A lower bound on the ²D energy of Ba⁵¹⁺, starting from three moments of the distance between electrons

In Ba⁵¹⁺, N = 5 electrons move around a fixed nucleus of charge Z = 56. In atomic units their nonrelativistic Hamiltonian is H = Σ h_i + Σ 1/r_ij, with h = −½∇² − Z/r and the second sum over the 10 pairs. We bound E, the lowest energy with total spin S = 1/2, orbital angular momentum L = 2 and even parity, in the continuum and not just in a basis set. H conserves those and the z components of S and L, so we fix them all. States and levels of H always mean those of this sector. Working is shown rounded, but the final bounds have been verified in interval arithmetic from the exact integrals. Bounds on E are rounded outwards, and the windows between them come from the printed numbers. Some other working uses unrounded values, so its last digits may not match, and a number printed as zero may only be small.

Shells and pairs
The levels of h are −Z²/2n², which is −1568 for the K shell (1s) and −392 for the L shell (2s and 2p). Call everything orthogonal to them external, or X. There h ≥ −Z²/18 = −174.2. The lowest occupation of the shells is K²L³, with a one-electron energy of −(11/8)Z² = −4312. Its only ²D term comes from the configuration 1s² 2s 2p².

The mean of any function of r₁₂ in a pair state is a combination of the direct and exchange radial integrals F^k and G^k of its k-th Legendre component. For Z = 1 these are:
integral | r₁₂ | 1/r₁₂ | 1/r₁₂²
F⁰(1s,1s) | 35/16 | 5/8 | 2/3
F⁰(1s,2s) | 1007/162 | 17/81 | 0.09007
G⁰(1s,2s) | −896/19683 | 16/729 | 512/10935
F⁰(1s,2p) | 2549/486 | 59/243 | 0.08833
G¹(1s,2p) | −896/2187 | 112/2187 | 256/3645
F⁰(2s,2s) | 2167/256 | 77/512 | 4/105
F⁰(2s,2p) | 2001/256 | 83/512 | 17/420
G¹(2s,2p) | −837/256 | 45/512 | 3/56
F⁰(2p,2p) | 1815/256 | 93/512 | 11/210
F²(2p,2p) | −165/256 | 45/512 | 2/21

They scale as 1/Z, Z and Z². Here are the pair states at Z = 56, with the mean number of pairs that the ²D term has in each.
pair | number | integrals | ⟨r₁₂⟩ | ⟨1/r₁₂⟩ | ⟨1/r₁₂²⟩
1s² ¹S | 1 | F⁰ | 0.03906 | 35.00 | 2091
1s2s ¹S | 1/2 | F⁰ + G⁰ | 0.1102 | 12.98 | 429.3
1s2s ³S | 3/2 | F⁰ − G⁰ | 0.1118 | 10.52 | 135.6
1s2p ¹P° | 1 | F⁰ + (1/3)G¹ | 0.09122 | 14.55 | 350.4
1s2p ³P° | 3 | F⁰ − (1/3)G¹ | 0.09610 | 12.64 | 203.6
2s² ¹S | 0 | F⁰ | 0.1512 | 8.422 | 119.5
2s2p ¹P° | 1/2 | F⁰ + (1/3)G¹ | 0.1201 | 10.72 | 182.9
2s2p ³P° | 3/2 | F⁰ − (1/3)G¹ | 0.1590 | 7.438 | 70.93
2p² ¹S | 0 | F⁰ + (2/5)F² | 0.1220 | 12.14 | 283.7
2p² ³P | 0 | F⁰ − (1/5)F² | 0.1289 | 9.188 | 104.5
2p² ¹D | 1 | F⁰ + (1/25)F² | 0.1261 | 10.37 | 176.2
The pairs 2s² ¹S and 2p² ¹S have the same symmetry. The element between them, −G¹(2s,2p)/√3, is 0.03371 for r₁₂ and −2.842 for 1/r₁₂.

The upper bound
Summed over the pairs, the repulsion is 35.00 + (1/2)·12.98 + (3/2)·10.52 + 14.55 + 3·12.64 + (1/2)·10.72 + (3/2)·7.438 + 10.37 = 136.6, so the hydrogenic state has the energy −4175.4. With Z − q in place of Z in its orbitals, it has −(11/8)(Z² − q²) + 2.440(Z − q). That is least at q = 0.887, and gives E ≤ −4176.4. Hydrogenic orbitals with the separate charges 55.6 for 1s, 54.6 for 2s and 53.7 for 2p, made orthogonal in order of n, give E ≤ −4177.2.

A first lower bound
Bazley's inequality says that 1/r₁₂ ≥ Π(Π r₁₂ Π)⁻¹Π for any projector Π on pair states. For each pair we may choose Π according to where the other electrons are, since that commutes with everything that acts on the pair. Take Π to project on the KK, KL or LL pair states, whichever makes the number of K electrons 2. The resulting Hamiltonian conserves the occupation of the shells. With two K electrons, each pair within the K and L shells keeps a repulsion of 1/⟨r₁₂⟩. The exception is 2s² ¹S with 2p² ¹S, whose 2 × 2 matrix has to be inverted. That gives them 7.050 and 8.735, with −1.948 between them. All other pairs keep nothing.

In K²L³ the repulsion kept is 25.60 + (1/2)·9.075 + (3/2)·8.943 + 10.96 + 3·10.41 + (1/2)·8.325 + (3/2)·6.288 + 7.927 = 107.3, which gives an energy of −4204.7. In K²L²X, the K and L electrons must have spin 0 or 1. Of such terms, 1s² 2s² with 1s² 2p² ¹S keeps the least repulsion, 25.60 + 9.075 + 3·8.943 + 7.050 = 68.6 in 1s² 2s², likewise 76.5 in 1s² 2p², and −1.9 between them. The lower eigenvalue of that matrix is 68.1. In the same way, each other occupation that occurs in the sector has a floor under its energy.
occupation | one-electron energy ≥ | lowest term | repulsion kept | floor
K²L²X | −4094.2 | 1s² 2s² with 1s² 2p² ¹S | 68.1 | −4026.1
K²LX² | −3876.4 | 1s² 2s ²S | 43.6 | −3832.9
KL⁴ | −3136.0 | – | 0 | −3136.0
KL³X | −2918.2 | – | 0 | −2918.2
KL²X² | −2700.4 | – | 0 | −2700.4
L⁵ | −1960.0 | – | 0 | −1960.0
L⁴X | −1742.2 | – | 0 | −1742.2
L³X² | −1524.4 | – | 0 | −1524.4
Of the remaining occupations that symmetry doesn't rule out, K²X³ has the lowest floor, −3633.1.
Every floor is higher, so E ≥ −4204.8.

Spending the spare energy
The other occupations have energy to spare, and we can trade it for more repulsion in the lowest one. Write V = 1/r₁₂, W = Π(Π r₁₂ Π)⁻¹Π and Q = 1 − Π. Bazley's inequality loses Δ = ΠVΠ − W. For any operator Y, expanding (1 − r₁₂Y)†V(1 − r₁₂Y) ≥ 0 gives V ≥ Y + Y† − Y†r₁₂Y. With Y = (1 − τ)W + τVΠ, that is V ≥ ΠVΠ − (1 − τ)²Δ + τ(QVΠ + ΠVQ). The last term takes the pair out of Π, and we remove it by completing a square with any κ > 0:
V ≥ ΠVΠ − (1 − τ)²Δ − τ²σ²/κ − κQ, where σ² = ΠV²Π − (ΠVΠ)².
The best τ is Δκ/(Δκ + σ²), which recovers τΔ. In return, a pair that is outside Π now attracts with strength κ. We use this only where the other electrons' shells are those of K²L³ less a pair in Π, with its own κ and τ for KK, KL and LL pairs, and keep Bazley's inequality elsewhere.

For example, 1s2p ³P° has Δ = 12.64 − 1/0.09610 = 2.23 and σ² = 203.6 − 12.64² = 43.8. For small κ a class of pairs recovers about κΔ²/σ². Q can be divided as well. Let a pair with both electrons external pay κ′ in place of κ. If σ′² is the share of σ² that comes from such states, then σ²/κ becomes (σ² − σ′²)/κ + σ′²/κ′. Finding σ′² takes further exact integrals, beyond the three moments. Summed over the pairs:
pairs | Δ | σ² | σ′² | Δ²/σ²
KK | 9.40 | 866 | 601 | 0.10
KL | 14.6 | 438 | 162 | 0.49
LL | 5.36 | 126 | 67.9 | 0.23

Each other occupation pays for every pair whose removal leaves the same shells as removing a pair from K²L³. Its spare energy, the height of its floor above −4204.7, has to cover both that payment and the gain in the bound.
occupation | spare energy | payment
K²L²X | 178.6 | 2κ_KL + 2κ_LL
K²LX² | 371.9 | κ′_LL
KL⁴ | 1069 | 4κ_KK + 6κ_KL
KL³X | 1287 | κ_KK + 3κ_KL
KL²X² | 1504 | κ′_KL
L⁵ | 2245 | 10κ_KK
L⁴X | 2463 | 4κ_KK
L³X² | 2680 | κ′_KK

The occupation with the least to spare for each payment is K²L²X. A unit of its spare energy buys at first 0.49/2 = 0.24 from KL pairs or 0.23/2 = 0.11 from LL pairs, if κ′ = κ. It pays nothing for KK pairs, so only the other occupations limit κ_KK. We optimize the prices in several forms, to two digits, and note which occupation has the least left over.
form | κ_KK | κ_KL | κ_LL | κ′_KK | κ′_KL | κ′_LL | least left over | gain
all equal | 41 | 41 | 41 | 41 | 41 | 41 | K²L²X | 14.6
only KK pairs | 220 | 0 | 0 | 220 | 0 | 0 | L⁵ | 6.6
only KK and KL pairs | 140 | 81 | 0 | 140 | 81 | 0 | K²L²X | 16.3
only KK and LL pairs | 220 | 0 | 83 | 220 | 0 | 83 | K²L²X | 10.8
κ′ = κ in each class | 180 | 53 | 27 | 180 | 53 | 27 | K²L²X | 18.4
all free | 180 | 54 | 24 | 2600 | 1400 | 340 | K²L²X | 22.3

The proof
KK pairs: σ²/κ is 265/180 + 601/2600 = 1.70, so take τ = 0.85 ≈ 9.40/(9.40 + 1.70). The loss is 0.15²·9.40 + 0.85²·1.70 = 1.44.
KL pairs: σ²/κ is 276/54 + 162/1400 = 5.22, so take τ = 0.74 ≈ 14.6/(14.6 + 5.22). The loss is 0.26²·14.6 + 0.74²·5.22 = 3.85.
LL pairs: σ²/κ is 58.3/24 + 67.9/340 = 2.63, so take τ = 0.67 ≈ 5.36/(5.36 + 2.63). The loss is 0.33²·5.36 + 0.67²·2.63 = 1.76.
So K²L³ keeps a repulsion of 136.6 − 7.0 = 129.6, for an energy of −4182.4. After paying, the lowest other floors are −4026.1 − 2·54 − 2·24 = −4182.1 for K²L²X, −3136.0 − 4·180 − 6·54 = −4180.0 for KL⁴ and −3832.9 − 340 = −4172.9 for K²LX².

Result
−4182.5 ≤ E ≤ −4177.2. The window of 5.3 is 3.9% of the hydrogenic state's repulsion, where Bazley's inequality alone left 27.6. For comparison, we try the hydrogenic states of six other terms, each at its best q. Only 1s² 2s² 2p with 1s² 2p³ ²P° comes out below our window. It has a repulsion of 2.328Z, so with q = 0.846 its energy is at most −4182.6. That proves that the lowest ²D state lies at least 0.1 above the lowest ²P° state.